Closing an energy window from both sides: 4 electrons in 9 orbitals of the molecule [Li][NH][Li]

The molecule HLi₂N (SMILES [Li][NH][Li], with its heavy atoms numbered from the left). Bond lengths in Å: Li1–N, N–Li3 1.72. We keep 4 electrons in 9 localized RHF/cc-pVDZ orbitals, and freeze the other 10. Filled in the mean field: 1 = pz(N), 2 = π(Li1–N–Li3). Empty: 3 = sp(Li1), 4 = sp(Li3), 5 = π*(Li1–N), 6 = π*(N–Li3), 7 = outer π(Li1–N–Li3), 8 = outer σ(Li1–N–Li3), 9 = outer σ′(Li1–N–Li3). Outer orbitals lie beyond the valence shells.

H = Σ h_pq E_pq + ½ Σ (pq|rs)(E_pq E_rs − δ_qr E_ps), where E_pq = a_p†a_q + b_p†b_q, and a and b annihilate up and down electrons. Our bounds are for this finite model, defined by these rounded integrals, with h_pq = h_qp, (pq|rs) = (qp|rs) = (rs|pq) and all others zero. Repulsion integrals under 15 were replaced by their mean field. All energies are in millihartree.
h11 = −1725, h22 = −1569, h33 = −604, h44 = −604, h55 = −764, h66 = −764, h77 = −677, h88 = −465, h99 = −306, h13 = −82, h14 = 82, h18 = 190, h25 = 293, h26 = −293, h27 = −224, h34 = 10, h35 = −1, h36 = 3, h37 = 6, h38 = 5, h39 = 1, h45 = −3, h46 = 1, h47 = 6, h48 = −5, h49 = −1, h56 = 127, h57 = 208, h58 = 9, h59 = 124, h67 = −208, h68 = 9, h69 = 124, h89 = −18
(11|11) = 555, (11|22) = 459, (11|33) = 170, (11|44) = 170, (11|55) = 245, (11|66) = 245, (11|77) = 380, (11|88) = 359, (11|99) = 444, (22|22) = 462, (22|33) = 165, (22|44) = 165, (22|55) = 243, (22|66) = 243, (22|77) = 378, (22|88) = 308, (22|99) = 408, (33|33) = 268, (33|44) = 96, (33|55) = 204, (33|66) = 115, (33|77) = 154, (33|88) = 151, (33|99) = 165, (44|44) = 268, (44|55) = 115, (44|66) = 204, (44|77) = 154, (44|88) = 151, (44|99) = 165, (55|55) = 223, (55|66) = 151, (55|77) = 216, (55|88) = 191, (55|99) = 226, (66|66) = 223, (66|77) = 216, (66|88) = 191, (66|99) = 226, (77|77) = 329, (77|88) = 269, (77|99) = 329, (88|88) = 260, (88|99) = 291, (99|99) = 397
(12|12) = 25, (18|18) = 60, (19|19) = 64, (25|25) = 47, (26|26) = 47, (27|27) = 70, (29|29) = 57, (35|35) = 27, (46|46) = 27, (57|57) = 38, (67|67) = 38, (79|79) = 16
(11|13) = 34, (11|14) = −34, (11|18) = −75, (11|25) = −99, (11|26) = 99, (11|27) = 78, (11|56) = −46, (11|57) = −101, (11|59) = −39, (11|67) = 101, (11|69) = −39, (22|13) = 24, (22|14) = −24, (22|18) = −57, (22|25) = −96, (22|26) = 96, (22|27) = 68, (22|56) = −47, (22|57) = −97, (22|59) = −36, (22|67) = 97, (22|69) = −36, (33|26) = 18, (33|67) = 17, (33|79) = 19, (44|25) = −18, (44|57) = −17, (44|79) = −19, (55|18) = −16, (55|26) = 38, (55|27) = 17, (55|57) = −28, (55|67) = 36, (55|69) = −17, (55|79) = 15, (66|18) = −16, (66|25) = −38, (66|27) = 17, (66|57) = −36, (66|59) = −17, (66|67) = 28, (66|79) = −15, (77|13) = 19, (77|14) = −19, (77|18) = −57, (77|25) = −75, (77|26) = 75, (77|27) = 66, (77|56) = −38, (77|57) = −80, (77|59) = −26, (77|67) = 80, (77|69) = −26, (88|13) = 18, (88|14) = −18, (88|18) = −50, (88|25) = −56, (88|26) = 56, (88|27) = 50, (88|56) = −26, (88|57) = −61, (88|59) = −21, (88|67) = 61, (88|69) = −21, (99|13) = 24, (99|14) = −24, (99|18) = −43, (99|25) = −79, (99|26) = 79, (99|27) = 51, (99|56) = −36, (99|57) = −78, (99|59) = −33, (99|67) = 78, (99|69) = −33
(18|25) = 30, (18|26) = −30, (18|27) = −48, (18|56) = 17, (18|57) = 28, (18|67) = −28, (25|26) = −33, (25|27) = −42, (25|56) = 20, (25|57) = 33, (25|67) = −34, (26|27) = 42, (26|56) = −20, (26|57) = −34, (26|67) = 33, (27|56) = −22, (27|57) = −36, (27|67) = 36, (29|59) = −16, (29|69) = 16, (56|57) = 17, (56|67) = −17, (57|67) = −31

We want a narrow window on the energy E of the lowest singlet. Is the lower bound or the trial state more at fault? The variational 2-RDM (two-electron reduced density matrix) lower bound, or bootstrap, is a semidefinite program. Its unknowns are the one- and two-body moments (expectation values), and it minimizes ⟨H⟩ under conditions that the true state meets. The moments that it finds, the minimizer, need not be those of any state. They can be taken real, and averaged over spin rotations. We start with the sum rules ⟨N⟩ = 4, ⟨E_pq N⟩ = 4⟨E_pq⟩ and ⟨S²⟩ = 0, and with ⟨O†O⟩ ≥ 0 for every O that removes two electrons (the P condition), adds two (Q) or moves one (G). At each step we try further conditions, going on to larger ones, up to a limit, if none gains much. We shortlist them by their results, and from that list keep the cheapest that gains at least three quarters as much as the best. We then try some larger trial states, and take the smallest that would gain more than that condition did. As if full CI were out of reach, we allow at most 459 coefficients.

For orbital 1, say, n1 = E11, m1 = 2 − n1, S1 is its spin, and s1 and d1 project on single and double occupation. A configuration lists the number of electrons in each orbital. The upper bound comes from a cheap configuration-interaction (CI) trial state, here CI in the configurations 220000000, 110000110, 200011000, 200020000, 200002000, 200010100 and 200001100, at −3808.425. Its main configurations, with their weights rounded down, are 220000000 96.9%, 200011000 0.92%, 200020000 0.67%, 200002000 0.67%, 110000110 0.30%, 200010100 0.21%. We start from the minimizer's likeliest configuration, and add others, now and later, in order of their gains in perturbation theory. Numbers are computed in floating point unless they are called proved. Proved bounds are rounded outwards. Unproved energies and gains can be off by 1 in their last digit, as we round them so that they add up. Working uses the printed numbers, an expectation value given without working uses the unrounded moments, and a 0 may be a small number rounded.

Step 1. P, Q and G give −3820.861, which leaves a gap of 12.436. We show a few of the moments, rounded, in units of 10⁻⁴. We mostly pick ones that differ a lot from the trial state's, or that a test below depends on.
moment | meaning | trial state | minimizer
m1 | holes in pz(N) | 30 | 155
m2 | holes in π(Li1–N–Li3) | 574 | 933
n5 | electrons in π*(Li1–N) | 250 | 418
n6 | electrons in π*(N–Li3) | 250 | 418
S2·S5 | spin correlation of π(Li1–N–Li3) and π*(Li1–N) | 0 | −48
E81² | a pair from pz(N) to outer σ(Li1–N–Li3) | 0 | −704
E81E52 | electrons from pz(N) to outer σ(Li1–N–Li3) and from π(Li1–N–Li3) to π*(Li1–N) | 0 | −701
Against the trial state, the minimizer changes the terms of H that move no electrons by +19.39. Among the others, it saves most on moving a pair from pz(N) to outer σ(Li1–N–Li3) (−4.22), then two electrons from pz(N) and π(Li1–N–Li3) to π*(Li1–N) and outer σ(Li1–N–Li3) (−4.21), then two electrons from pz(N) and π(Li1–N–Li3) to π*(N–Li3) and outer σ(Li1–N–Li3) (−4.21).

Erdahl's T1 condition is ⟨O†O + OO†⟩ ≥ 0 for any sum O of products of three annihilators. The three-body terms cancel. T2 is like T1, but for products of a creator followed by two annihilators. The negative eigenvalues of the whole T1 matrix, over spin orbitals, add up to −90 in those units, with most weight on products of the orbitals 223 (17%), 224 (17%), 225 (9%) and 226 (9%). Those of T2 add up to −951, led by 2†15 (3%), 2†16 (3%), 1†22 (3%) and 5†24 (2%).

T2′ extends T2 by letting each of its two squares add its own single annihilators, on any of the same orbitals, to O. Braces limit O to some orbitals. Three sets in braces give the orbitals for each of O's three factors. Doublet or quartet limits O to that spin. We can ask that a few orbitals have a positive reduced density matrix, with only the electron numbers and spins that the other orbitals can complete. Its higher moments are new unknowns, shared with any other condition on those orbitals.
A condition's cost is its number of Lagrange multipliers: one for an equation or inequality, and r(r + 1)/2 for each spin block with r rows, which makes 10044 for P, Q and G. Its least eigenvalue is that of its matrix at the current minimizer, in the moments' units, with a row for each distinct product of operators. Its gain is the rise in the bound when we add it and solve again. A density matrix has a row for each allowed state. Higher moments are chosen to make the least eigenvalue as large as possible, even where kept conditions share them.
To search for good orbitals for a type of condition, we estimate the gains of many choices, solve with up to three of the most promising, and list the best. Other candidates may just take the orbitals of a numbered test. In all we solve with 17 conditions, and list 9. From a long list like this one we also drop some at random, but never the best of all.
condition | cost | least eigenvalue | gain
T1 on {1,2,3,4} | 220 | 16 | 0.000
density matrix of {2,5,6,7} | 507 | −0.19 | 0.049
T2 on {1,3,4}†{2,5,6,7}{2,5,6,7} | 1347 | −14 | 0.110
T1 on {1,2,5,6,7,9} | 2695 | −7.0 | 0.036
T2′ on {2,5,6,7} | 2928 | −3.0 | 0.041
quartet T2 on {2,5,6,7}†{2,5,6,7}{1,3,4,5,6,7,8} | 3916 | −15 | 0.212
T1 on {1,2,4,5,6,7,8} | 6958 | −8.5 | 0.044
T1 on {1,2,5,6,7}{1,2,5,6,7}{2,3,4,5,6,7,8} | 7490 | −13 | 0.071
T2 on {1,2,3,4,5,6,7,8}†{2,5,6,7}{2,5,6,7} | 9432 | −15 | 0.179
We keep quartet T2 on {2,5,6,7}†{2,5,6,7}{1,3,4,5,6,7,8}, and the gap falls to 12.224.

We can also lower the upper bound. The trial state has 8 coefficients, one for each spin-adapted configuration, and we try some with more.
trial state | coefficients | fall in energy
the same CI with 020000020 and 020000002 added | 10 | 3.340
CISD (up to two electrons moved from 220000000) | 120 | 10.513
multireference CISD (up to two electrons moved from 220000000, 200011000 or 200020000) | 260 | 11.222
CISDT (up to three electrons moved from 220000000) | 344 | 11.147
We move to the same CI with 020000020 and 020000002 added, at −3811.765, and the gap falls to 8.884.

Step 2. The unit is now 10⁻⁵.
moment | meaning | trial state | minimizer
d9 | outer σ′(Li1–N–Li3) doubly occupied | 67 | 121
m2 | holes in π(Li1–N–Li3) | 5653 | 9170
S2·S5 | spin correlation of π(Li1–N–Li3) and π*(Li1–N) | 0 | −453
S5·S9 | spin correlation of π*(Li1–N) and outer σ′(Li1–N–Li3) | 0 | −4
E81E52 | electrons from pz(N) to outer σ(Li1–N–Li3) and from π(Li1–N–Li3) to π*(Li1–N) | 0 | −7248

The negative eigenvalues of T1 add up to −314, led by 225 (19%), 226 (19%), 113 (11%) and 114 (11%). Those of T2 add up to −4680, led by 5†19 (3%), 6†19 (3%), 5†26 (2%) and 6†25 (2%).

To find the numbered tests, we scan thousands of simple inequalities at the minimizer, and pick a few that it breaks, favouring short ones with a large estimated gain.

(1) The spin of outer σ′(Li1–N–Li3) can't pair fully with sp(Li1), π*(Li1–N) and π*(N–Li3) at once. They have spin j ≤ 3/2, and its product with a spin ½ is at least −(j + 1)/2. So S9·(S3 + S5 + S6) ≥ −(5/4) s9.
⟨(5/4) s9 + S3·S9 + S5·S9 + S6·S9⟩ = (5/4)(2) + (−4) + (−4) + (−4) = −9.5, which is impossible. The trial state gives 0.

(2) The spin of pz(N) can couple to outer σ′(Li1–N–Li3) only while that holds one electron, and S1·S9 is −¾ in a singlet and ¼ in a triplet. So S1·S9 ≤ ¼ s9.
⟨¼ s9 − S1·S9⟩ = ¼(2) − 10 = −9.5, which is impossible. The trial state gives 0.

We solve with 11 conditions, and list 9.
condition | cost | least eigenvalue | gain
(2) alone | 1 | – | 0.007
(1) alone | 1 | – | 0.009
density matrix of {1,2,5,9} | 507 | −2.0 | 0.058
T2 on {1,2,3,4,5,6,7,8}†{2,5,6,7}{2,5,6,7} | 9432 | −24 | 0.017
doublet T1 on {1,2,3,4,5,6,7,8} | 14196 | −15 | 0.002
T2 on {1,2,3,4,5,6,8}†{1,2,5,6}{2,5,6,7} | 15526 | −92 | 0.091
T1 on {1,2,3,4,5,6,7,8} | 15792 | −15 | 0.002
T2′ on {2,3,4,5,6,7,8,9}†{1,2}{1,2,4,6,7,8,9} | 26071 | −134 | 0.480
all of T1 | 32490 | −71 | 0.054
We keep T2′ on {2,3,4,5,6,7,8,9}†{1,2}{1,2,4,6,7,8,9}, and the gap falls to 8.404.

trial state | coefficients | fall in energy
the same CI with 110010010, 110001010, 200000200, 200000002, 210010000, 210001000, 210000100, 101011000 and 100111000 added | 23 | 7.144
CI with no singly occupied orbital (DOCI) | 36 | −10.996
CI with at most two singly occupied orbitals | 288 | 0.522
CISDT (up to three electrons moved from 220000000) | 344 | 7.807
We move to the same CI with 110010010, 110001010, 200000200, 200000002, 210010000, 210001000, 210000100, 101011000 and 100111000 added, at −3818.909, and the gap falls to 1.260.

Step 3. The unit is now 10⁻⁴.
moment | meaning | trial state | minimizer
m2 | holes in π(Li1–N–Li3) | 738 | 874
n5 | electrons in π*(Li1–N) | 322 | 396
n6 | electrons in π*(N–Li3) | 322 | 387
E52 | an electron from π(Li1–N–Li3) to π*(Li1–N) | 632 | 712
E62 | an electron from π(Li1–N–Li3) to π*(N–Li3) | −632 | −696
Against the trial state, the minimizer changes the terms of H that move no electrons by +5.96. Among the others, it saves most on moving an electron from π(Li1–N–Li3) to π*(Li1–N) (−1.02), then an electron from π(Li1–N–Li3) to π*(N–Li3) (−0.99), then a pair from π(Li1–N–Li3) to π*(Li1–N) (−0.77).

The negative eigenvalues of T1 add up to −11, led by 118 (21%), 113 (18%), 114 (17%) and 117 (7%). Those of T2 add up to −132, led by 5†19 (3%), 9†19 (2%), 5†26 (2%) and 9†29 (2%).

We solve with 6 conditions, and list 5.
condition | cost | least eigenvalue | gain
density matrix of {2,5,6,9} | 507 | −0.04 | 0.011
T2 on {1,2,3,4,5,6,8}†{1,2,5,6}{2,5,6,7} | 15526 | −0.41 | 0.000
all of T1 | 32490 | −2.4 | 0.015
T2 on {1,2,4,5,6,8,9}†{1,2,8,9}{1,5,6,7,8,9} | 45402 | −1.0 | 0.036
quartet T2 | 52650 | −1.9 | 0.028
We keep T2 on {1,2,4,5,6,8,9}†{1,2,8,9}{1,5,6,7,8,9}, and the gap falls to 1.224.

trial state | coefficients | fall in energy
the same CI with 100010110, 100001110, 000011020, 100120000 and 101002000 added | 30 | 0.239
the same CI with 100010110, 100001110, 000011020, 100120000, 101002000, 101020000, 100102000, 000020020 and 000002020 added | 34 | 0.388
CISD (up to two electrons moved from 220000000) | 120 | 0.029
CISDT (up to three electrons moved from 220000000) | 344 | 0.663
We move to the same CI with 100010110, 100001110, 000011020, 100120000 and 101002000 added, at −3819.148, and the gap falls to 0.985.

We stop here, as the conditions' gains have become small next to their total so far.

These three additions cost 75389. Leaving out each addition in turn would lose 0.017, 0.399 and 0.036. For comparison, with the last trial state, P, Q and G would leave 1.549 with all of T1 at a cost of 32490, or 0.725 with all of T2′ at a cost of 332028.

For the conditions that we kept, the Lagrange multipliers write H as a constant plus terms with nonnegative expectation values (a sum-of-squares certificate, too long to print). Rounding them and the trial state, checking in exact arithmetic and rounding the result outwards proves −3820.134 ≤ E ≤ −3819.148.
Evaluating the certificate in the trial state shows where the remaining gap is, rounded so as to add up: 0.244 in P, 0.020 in Q, 0.238 in G, 0.033 in quartet T2 on {2,5,6,7}†{2,5,6,7}{1,3,4,5,6,7,8}, 0.358 in T2′ on {2,3,4,5,6,7,8,9}†{1,2}{1,2,4,6,7,8,9} and 0.092 in T2 on {1,2,4,5,6,8,9}†{1,2,8,9}{1,5,6,7,8,9}. Full CI, which is affordable here, gives −3819.847, so 0.699 of the gap is the trial state's own error.